Searching for the best lower bound from a fixed number of operators: one C=N bond and one lone pair of the anion CC=[N-] with its C2–N bond stretched to 1.60 Å

The anion C₂H₄N⁻ (SMILES CC=[N-], with its heavy atoms numbered from the left), with its C2–N bond stretched from 1.20 to 1.60 Å. We keep 6 electrons in 5 localized RHF/6-31G orbitals, and freeze the other 18. Filled in the mean field: 1 = s(N), 2 = σ(C2–N), 3 = π(C2–N). Empty: 4 = π*(C2–N), 5 = σ*(C2–N).

Let a_p and b_p remove an up and a down electron from orbital p, and E_pq = a_p†a_q + b_p†b_q. Then H = Σ h_pq E_pq + ½ Σ (pq|rs) (E_pq E_rs − δ_qr E_ps) is defined by these rounded integrals, with h_pq = h_qp and (pq|rs) = (qp|rs) = (rs|pq). Any others are set to zero. That can drop small repulsion integrals, apart from their mean field, which we add to h. With that and the rounding, this H is only a model of the active space. Energies are in millihartree.
h11 = −2806, h22 = −2852, h33 = −2102, h44 = −2244, h55 = −2206, h12 = −285, h15 = 116, h25 = 245, h34 = 307
(11|11) = 716, (11|22) = 451, (11|33) = 379, (11|44) = 530, (11|55) = 515, (22|22) = 653, (22|33) = 465, (22|44) = 498, (22|55) = 624, (33|33) = 429, (33|44) = 443, (33|55) = 460, (44|44) = 536, (44|55) = 530, (55|55) = 647
(12|12) = 28, (13|13) = 36, (14|14) = 85, (15|15) = 58, (23|23) = 49, (24|24) = 24, (25|25) = 171, (34|34) = 149, (35|35) = 24, (45|45) = 35
(11|12) = −10, (11|15) = 54, (11|25) = −153, (11|34) = −175, (22|12) = 42, (22|15) = −67, (22|25) = −4, (22|34) = −14, (33|12) = 17, (33|15) = −34, (33|25) = 21, (33|34) = 20, (44|12) = 21, (44|15) = −22, (44|25) = −57, (44|34) = −69, (55|12) = 32, (55|15) = −50, (55|25) = −43, (55|34) = −40
(12|15) = −36, (12|25) = −23, (12|34) = −13, (13|14) = −54, (13|23) = 14, (13|24) = −12, (13|35) = −8, (13|45) = 11, (14|23) = −27, (14|24) = 13, (14|35) = 5, (14|45) = −21, (15|25) = −8, (15|34) = −17, (23|24) = 4, (23|35) = 13, (23|45) = 35, (24|35) = 23, (24|45) = −5, (25|34) = 124, (35|45) = 2

E₀ is the lowest energy of this finite-basis H for 6 electrons with total spin 0. ⟨H⟩ is linear in the moments γ_pq = ⟨E_pq⟩ and Γ(pq|rs) = ⟨E_pq E_rs⟩ − δ_qr γ_ps, the spin-free one- and two-electron reduced density matrices (RDMs). As H is real, we can take the state to be real, with γ_pq = γ_qp and Γ(pq|rs) = Γ(rs|pq) = Γ(qp|sr). Minimizing ⟨H⟩ over all values of the moments that meet a chosen set of necessary conditions is a semidefinite program, and gives a lower bound (the variational 2-RDM method, or bootstrap).

Our operators are the excitations E_pq, the triplet excitations M_pq = √6 b_p†a_q, the singlet pairs S_pq = b_q a_p + b_p a_q, the triplet pairs T_pq = √6 a_q a_p, the hole pairs S† and T†, and c_p = √2 a_p and c†. The square roots only clear fractions. Averaging a state over all directions of its spin leaves γ and Γ unchanged, so we always do so, for trial states too. Then γ and Γ determine the averages of our operators' products. Normal ordering gives
⟨E_pq†E_rs⟩ = δ_pr γ_qs + Γ(qp|rs)
⟨M_pq†M_rs⟩ = 3δ_pr γ_qs − Γ(qp|rs) − 2Γ(qs|rp)
⟨S_pq†S_rs⟩ = Γ(pr|qs) + Γ(ps|qr)
For holes, add 2δ_pq w_rs + 2δ_rs w_pq − δ_ps w_rq − δ_rq w_ps to each Γ(pq|rs), where w = δ − γ.

The N-representability conditions that we impose are:
- Sum rules, two for the number of electrons and one for the total spin: Σ γ_pp = 6, Σ_r Γ(pq|rr) = 5γ_pq and Σ_r Γ(pr|rq) = −γ_pq.
- Box bounds: 0 ≤ γ_pp ≤ 2, 0 ≤ Γ(pp|qq) ≤ 4, and any other γ is within ±1 and Γ within ±2.
- ⟨A†A⟩ ≥ 0 for each single operator A above.
- The square O†O has ⟨O†O⟩ ≥ 0 for every real combination O of the operators in a chosen basis, so that their moment matrix ⟨A†B⟩ is positive semidefinite. It has a block for each type of operator, and the constant 1 counts as type E. Complete blocks give the P (S, T), Q (S†, T†) and G (E, M) conditions.

This H is small enough to diagonalize, so we do that first. To make a trial state, we take the main kets of the exact lowest state, and optimize and round their amplitudes. This trial state, which we don't normalize, gives an upper bound. In its kets, pq creates the singlet pair a_p†b_q† + a_q†b_p†, and pp creates a_p†b_p†.
ψ = 100|11 22 33⟩ − 23|11 22 44⟩ − 10|11 33 55⟩ − 5|11 22 34⟩ − 5|11 25 34⟩ − 5|22 33 44⟩ + 4|11 23 45⟩ + 4|11 44 55⟩ − 3|22 33 55⟩ − 2|11 22 55⟩ − 2|11 25 44⟩ − 2|11 33 44⟩ − 2|12 33 55⟩ + 2|15 22 34⟩ + |12 44 55⟩
Its energy is U ≈ −8860.543, and its correlation energy, counted from its first ket, is 93. The orbitals hold 1.99, 1.95, 1.87, 0.13 and 0.05 electrons, each rounded separately. By the gap we mean U minus the lower bound, and by a gain or loss a rise or fall of the lower bound. We also solve with complete blocks beforehand, and use that bound and E₀ to judge our progress and decide when to stop.

We start with the operators that come nearest to annihilating ψ, those whose ⟨A†A⟩ in ψ is under 0.5 times its average over all states with this number and spin:
Block E: all but the constant, E11, E22, E33, E41, E42, E43, E51, E52 and E53
Block M: all but M41, M42, M43, M51, M52 and M53
Block S: all but S11, S12, S13, S22, S23 and S33
Block S†: all but S44†, S45† and S55†
Block T: all but T12, T13 and T23
Block T†: all but T35† and T45†
Block c: c4, c5
Block c†: c1†, c2†, c3†
The bound is then −10554.

We may add 11 operators, and want the smallest gap. We first choose them greedily. At each step we look for single operators or small groups that would rule out the current minimizer, and shortlist them, mainly by cheap estimates that use ψ. We try each candidate by solving again, and keep the one that raises the bound most per operator. Those that we show or work through are picked afterwards: the winner, and a sample that favours large gains and violations. Choices are made before rounding, and ties or very near ties are broken arbitrarily. Gains, losses and computed bounds follow from the rounded gaps, so a very small gain or loss shows as zero. Moments, matrix entries, weights and other diagnostics are each rounded from unrounded values, so they can disagree in the last digits, or show as zero when small. Numbers are computed in floating point unless they are called proved. Proved bounds are rounded outwards, and the windows between them come from the printed numbers, as do percentages. By the minimizer we mean the optimal moments, taken near their analytic centre if they aren't unique.

The dual solution is a certificate: it writes ⟨H⟩ as the bound plus nonnegative terms, such as weighted squares. A term's slack is its value in ψ, so the slacks add up to the gap and show where the bound, or ψ, falls short. In a tight certificate, an operator's square can therefore have a large weight only if the operator nearly annihilates ψ. A certificate's split into squares isn't unique, so squares that we quote in different places can come from different splits.

Step 1. The gap is 1693. We try 35 candidates, and show 14.
Slack in each block or other part of the certificate, leaving out any that rounds to zero: box bounds 1612, single operators 13, E 35, M 12, S 2, S† 16, T 1, T† 2.
(a) The minimizer has Γ(15|34) = 2 (0.08 in ψ; coefficient −34 in ⟨H⟩, counting every term with this moment), Γ(25|34) = −2 (−0.26 in ψ; coefficient 248 in ⟨H⟩), γ33 = 2, γ55 = 0, Γ(15|51) = 0, Γ(15|52) = 0, Γ(25|52) = 0 and Γ(34|43) = 0. For O = E15 − E25 − E43,
⟨O†O⟩ = [γ55 + Γ(15|51)] + [γ55 + Γ(25|52)] + [γ33 + Γ(34|43)] − 2Γ(15|52) − 2Γ(15|34) + 2Γ(25|34) = 0.00 + 0.00 + 2.00 + 0.00 − 4.00 − 4.00 = −6.00, against 1.3 in ψ.
Adding E43 would constrain Γ(25|34), Γ(34|34) and Γ(15|34), whose box-bound terms have slack 431 + 235 + 65 = 731. It gains 752.
(b) The minimizer has Γ(14|24) = −2 (0.00 in ψ; coefficient 26 in ⟨H⟩) and Γ(24|24) = −2 (−0.04 in ψ; coefficient 24 in ⟨H⟩). For A = M14, B = M24 and C = M42,
⟨A†A⟩ = 3γ44 − 2Γ(11|44) − Γ(14|41) = 0
⟨A†B⟩ = −2Γ(12|44) − Γ(14|42) = 0, ⟨B†B⟩ = 3γ44 − 2Γ(22|44) − Γ(24|42) = 0
⟨A†C⟩ = −3Γ(14|24) = 6, ⟨B†C⟩ = −3Γ(24|24) = 6, ⟨C†C⟩ = 3γ22 − 2Γ(22|44) − Γ(24|42) = 6
So O = A + B − C has ⟨O†O⟩ = −18, against 5.3 in ψ.
Adding M42 would constrain Γ(25|34), Γ(24|35), Γ(14|24) and Γ(24|24), whose box-bound terms have slack 431 + 93 + 52 + 47 = 623. It gains 379.
Gains from other candidates: E11 → 4; E22 → 4; E41, E42 and E53 → 406; M43 → 388; M52 → 471; S13 → 4; S23 → 180; S44† → 510; S45† → 184; S55† → 496; T13 → 43; T45† → 41.
We keep E43, which moves an electron from π(C2–N) to π*(C2–N).

Step 2. The gap is 941. We try 34 candidates, and show 11.
Terms with most slack, taking at most one from each block: 171(2 + Γ(25|25)) has 308; 85(2 + Γ(14|14)) has 162; 58(2 + Γ(15|15)) has 113.
(a) The minimizer has Γ(15|15) = −2 (−0.05 in ψ; coefficient 58 in ⟨H⟩), Γ(25|25) = −2 (−0.20 in ψ; coefficient 171 in ⟨H⟩), γ11 = 1.98, γ22 = 1.95, γ55 = 0.06, Γ(11|11) = 1.97, Γ(12|12) = 0.00, Γ(22|22) = 1.90 and Γ(55|55) = 0.01. For O = S11† + S22† + S55†,
⟨O†O⟩ = [4 − 4γ11 + 2Γ(11|11)] + [4 − 4γ22 + 2Γ(22|22)] + [4 − 4γ55 + 2Γ(55|55)] + 4Γ(12|12) + 4Γ(15|15) + 4Γ(25|25) = 0.02 + 0.00 + 3.78 + 0.00 − 8.00 − 8.00 = −12.20, against 2.9 in ψ.
Adding S55† would constrain Γ(25|25), Γ(15|15), Γ(35|35) and Γ(15|25), whose box-bound terms have slack 308 + 113 + 47 + 31 = 499. It gains 478.
(b) The minimizer has Γ(14|24) = −2 (0.00 in ψ; coefficient 26 in ⟨H⟩), Γ(14|14) = −2 (−0.09 in ψ; coefficient 85 in ⟨H⟩), γ44 = 0.22, Γ(14|41) = −0.20, Γ(14|42) = −0.01 and Γ(24|42) = −0.21. For O = E14 + E24 + E41,
⟨O†O⟩ = [γ44 + Γ(14|41)] + [γ44 + Γ(24|42)] + [γ11 + Γ(14|41)] + 2Γ(14|42) + 2Γ(14|14) + 2Γ(14|24) = 0.02 + 0.01 + 1.78 − 0.02 − 4.00 − 4.00 = −6.21, against 1.7 in ψ.
Adding E41 would constrain Γ(14|14), Γ(14|24) and Γ(14|35), whose box-bound terms have slack 162 + 52 + 20 = 234. It gains 229.
(c) The minimizer has Γ(22|55) = 0.07 and Γ(25|52) = 0.03. For O = M25 − 0.6 M52,
⟨O†O⟩ = [3γ55 − 2Γ(22|55) − Γ(25|52)] + 0.36[3γ22 − 2Γ(22|55) − Γ(25|52)] + 3.6Γ(25|25) = 0.01 + 2.04 − 7.20 = −5.15, against 1.4 in ψ.
Adding M52 would constrain Γ(25|25), Γ(24|35) and Γ(15|25), whose box-bound terms have slack 308 + 93 + 31 = 432. It gains 397.
Gains from other candidates: E41, E42 and E53 → 408; E42 → 186; M41 → 229; M41, M42 and M53 → 421; M51 → 159; S22 → 319; S33 → 58; T12 → 2.
We keep S55†, which puts a singlet pair into σ*(C2–N). The new certificate has S55† in the square of S22† + 0.34 S11† + 0.29 S55† + 0.14 S33† + …, with weight 145, and its cross terms with S55† supply all of the coefficient 171 of Γ(25|25) in ⟨H⟩.

Step 3. The gap is 463. We try 31 candidates, and show 11.
Slack by part: box bounds 374, E 45, M 13, S 1, S† 28, T† 2.
Terms with most slack: 85(2 + Γ(14|14)) has 162; 46(2 + Γ(24|35)) has 93.
(a) The minimizer has Γ(14|14) = −2 (−0.09 in ψ; coefficient 85 in ⟨H⟩), γ11 = 1.97, γ44 = 0.25, Γ(11|44) = 0.46 and Γ(14|41) = −0.23. For O = M14 − 0.7 M41,
⟨O†O⟩ = [3γ44 − 2Γ(11|44) − Γ(14|41)] + 0.49[3γ11 − 2Γ(11|44) − Γ(14|41)] + 4.2Γ(14|14) = 0.06 + 2.56 − 8.40 = −5.78, against 2.4 in ψ.
Adding M41 would constrain Γ(14|14), Γ(14|24) and Γ(14|35), whose box-bound terms have slack 162 + 52 + 20 = 234. It gains 229.
(b) The minimizer has Γ(24|24) = −2 (−0.04 in ψ; coefficient 24 in ⟨H⟩), Γ(11|11) = 1.96, Γ(12|12) = 0.04, Γ(22|22) = 1.86 and Γ(44|44) = 0.10. For O = S44 + 0.5 S11 + 0.5 S22,
⟨O†O⟩ = 2Γ(44|44) + 0.5Γ(11|11) + 0.5Γ(22|22) + 2Γ(14|14) + 2Γ(24|24) + Γ(12|12) = 0.20 + 0.98 + 0.93 − 4.00 − 4.00 + 0.04 = −5.85, against 1.9 in ψ.
Adding S11 and S22 would constrain Γ(14|14) and Γ(24|24), whose box-bound terms have slack 162 + 47 = 209. They gain 187, and separately they gain 134 and 48.
(c) The minimizer has Γ(14|24) = −2 (0.00 in ψ; coefficient 26 in ⟨H⟩) and Γ(14|14) = −2 (−0.09 in ψ; coefficient 85 in ⟨H⟩). For A = S44†, B = S11† and C = S12†,
⟨A†A⟩ = 4 − 4γ44 + 2Γ(44|44) = 3.19
⟨A†B⟩ = 2Γ(14|14) = −4, ⟨B†B⟩ = 4 − 4γ11 + 2Γ(11|11) = 0.03
⟨A†C⟩ = 2Γ(14|24) = −4, ⟨B†C⟩ = −2γ12 + 2Γ(11|12) = −0.02, ⟨C†C⟩ = 2 − γ11 − γ22 + Γ(11|22) + Γ(12|21) = 0.02
So O = A + 0.9B + 0.9C has ⟨O†O⟩ = −11, against 3.4 in ψ.
Adding S44† would constrain Γ(14|14), Γ(14|24) and Γ(24|24), whose box-bound terms have slack 162 + 52 + 47 = 261. It gains 282.
Gains from other candidates: E41 → 226; E42 → 190; M42 → 180; M51 → 20; S11 → 134; S13 → 19; S23 → 94; T45† → 51.
We keep S44†, which puts a singlet pair into π*(C2–N). To see why S33† and S44† go together, note that S33†|11 22 44⟩ = S44†|11 22 33⟩. These kets have amplitudes −23 and 100 in ψ, so they cancel in S33† + 0.23 S44†. Its square averages to 0.0059 in ψ, against 0.20 for S33† alone. The new certificate has S44† in the square of S11† + 0.69 S33† − 0.31 S34† + 0.25 S44† + …, with weight 84, and its cross terms with S44† supply all of the coefficient 85 of Γ(14|14) in ⟨H⟩.

In tables, O combines the new operators, and perhaps some already in the basis, so that its square has a negative average at the minimizer.

Steps 4 to 9, showing only what we keep:
step | gap | add | O | ⟨O†O⟩ | in ψ | gain
4 | 180.5 | S45† | S23† + 0.7 S45† | −2.6 | 0.60 | 122.6
5 | 57.9 | E52 | E25 + 0.9 E34 + 0.4 E43 + 0.4 E52 | −0.33 | 0.11 | 37.1
6 | 20.80 | E33 | E34 + 0.9 E25 + 0.4 E43 + 0.3 E52 + 0.2 E33 | −0.11 | 0.13 | 4.05
7 | 16.75 | E51 | E15 − E34 − 0.3 E43 − 0.2 E52 + 0.15 E51 | −0.020 | 0.046 | 2.66
8 | 14.09 | E11 | E25 − 0.2 E11 + 0.2 E33 + 0.13 E43 + 0.1 E52 | −0.011 | 0.0051 | 2.28
9 | 11.81 | 1 | E33 + E44 + 0.7 E11 − 0.6 E12 − 3.4 | −0.0095 | 0.011 | 0.85

With 9 operators added, the bound is −8871.50 and the gap is 10.96. We stop here, because the gap is already small enough. From now on we allow only 9 operators, instead of 11.

Later choices can make earlier ones redundant, so we next try swaps. We take out each of the added operators in turn, try up to 20 likely others in its place, and list the best of them. For up to seven rounds we make the best swap, unless it gains very little. After the first round, a table may show only the best swap and a random sample of the others.

Swap 1. The gap is 10.96.
Slack by part: E 4.1, M 1.8, S† 4.7, T† 0.4.
Terms with most slack: the square of E25 + 0.74 E34 − 0.4 E11 + 0.83 + … with weight 211 has 1.9; the square of S11† + 0.51 S33† + 0.46 S22† + 0.42 S12† + … with weight 109 has 1.8.
take out | gap without it | put in | gap then
1 | 11.81 | E22 | 10.96
E11 | 12.18 | E22 | 10.96
E33 | 11.91 | E22 | 10.96
E43 | 147.3 | T45† | 98.6
E51 | 13.60 | E53 | 13.05
E52 | 46.0 | M43 | 45.2
S44† | 292.0 | M41 | 81.1
S45† | 126.8 | M43 | 19.27
S55† | 77.0 | S33 | 30.8
These swaps would gain very little, if anything, so we stop.

A greedy search favours the blocks that it has already opened. So for each block that lacks more than 5 operators at the start, we also try filling it first, and using the others only once it stops gaining. In both stages we undo any last steps that gain little per operator. These are the operators picked, with the gap after each:
Block E first: E43 → 941; E52 → 595; E41 → 369; E42 → 238.4; E51 → 142.0; E53 → 91.2; the constant and E11 → 62.5; S44† → 37.5.
Block M first: M52 → 1222; M42 → 933; M43 → 658; M41 → 441; M51 → 332; M53 → 240.7; E43 → 82.7; E52 → 42.3; S44† → 26.24.
Block S first: S22 → 1346; S11 and S33 → 813; S23 → 644; S12 → 561; E43 → 120.5; E52 → 72.2; E41 → 48.6; S44† → 31.0.
We also try a beam search, with a tighter shortlist. It extends each basis by only its most promising candidates, and keeps the best four such bases of each size, counting those with equal gaps as one. It ends with the same operators as the greedy search.

We can also work downwards, by completing blocks and then repeatedly dropping the new operators that the certificate needs least, until few enough are left:
blocks completed | new operators | gap with them all | left after pruning | gap
all | 35 | 6.48 | 1, E22, E33, E43, E51, E52, S44†, S45†, S55† | 10.96
We also try completing block E, but even that doesn't beat the greedy choice, so we don't prune it.

The greedy choice is still the best that we kept, with a gap of 10.96.

Completing every block, which gives all of P, Q and G, would leave a gap of 6.48. Adding the T1 and T2 conditions as well, ⟨O†O + OO†⟩ ≥ 0 for every cubic O, would leave 1.863.

The sum-of-squares certificate for the conditions that we chose, rounded to rational numbers and verified in exact arithmetic, proves E₀ ≥ −8871.50. These are some of its main squares:
weight | operator | slack
311 | E25 + 0.38 E34 + 0.23 E43 − 0.21 E11 + … | 1.5
153 | M22 + 0.9 M33 + 0.84 M55 + 0.72 M44 + … | 0.5
122 | S22† + 0.18 S25† + 0.13 S55† + 0.13 S12† + … | 0.6
87 | E34 − 0.45 E11 − 0.41 E44 + 1.54 + … | 1.0
67 | E33 + E44 + 0.94 E11 − 3.88 + … | 0.5
50 | S33† + 0.3 S34† + 0.23 S44† + 0.1 S25† + … | 0.9
Note that E25|11 25 34⟩ = 2 E43|11 22 33⟩ and E25|11 23 45⟩ = −E43|11 22 33⟩. In ψ, |11 25 34⟩, |11 23 45⟩ and |11 22 33⟩ have amplitudes −5, 4 and 100, so they cancel in E25 + 0.14 E43. Its square averages to 0.023 in ψ, against 0.059 for E25 alone.
Note that S22†|11 33 55⟩ = S55†|11 22 33⟩. These kets have amplitudes −10 and 100 in ψ, so they cancel in S22† + 0.1 S55†. Its square averages to 0.0028 in ψ, against 0.044 for S22† alone.
The sum E33 + E44 counts the electrons in π(C2–N) and π*(C2–N) together, and that number fluctuates much less than its parts: its variance is 0.012 in ψ, against 0.21 for E33 alone.

With the trial state, we have proved −8871.50 ≤ E₀ ≤ −8860.54, a window of 10.96, or 12% of ψ's correlation energy. Our earlier diagonalization gave E₀ ≈ −8862.05, so the lower bound is off by 9.45 and the upper by 1.51.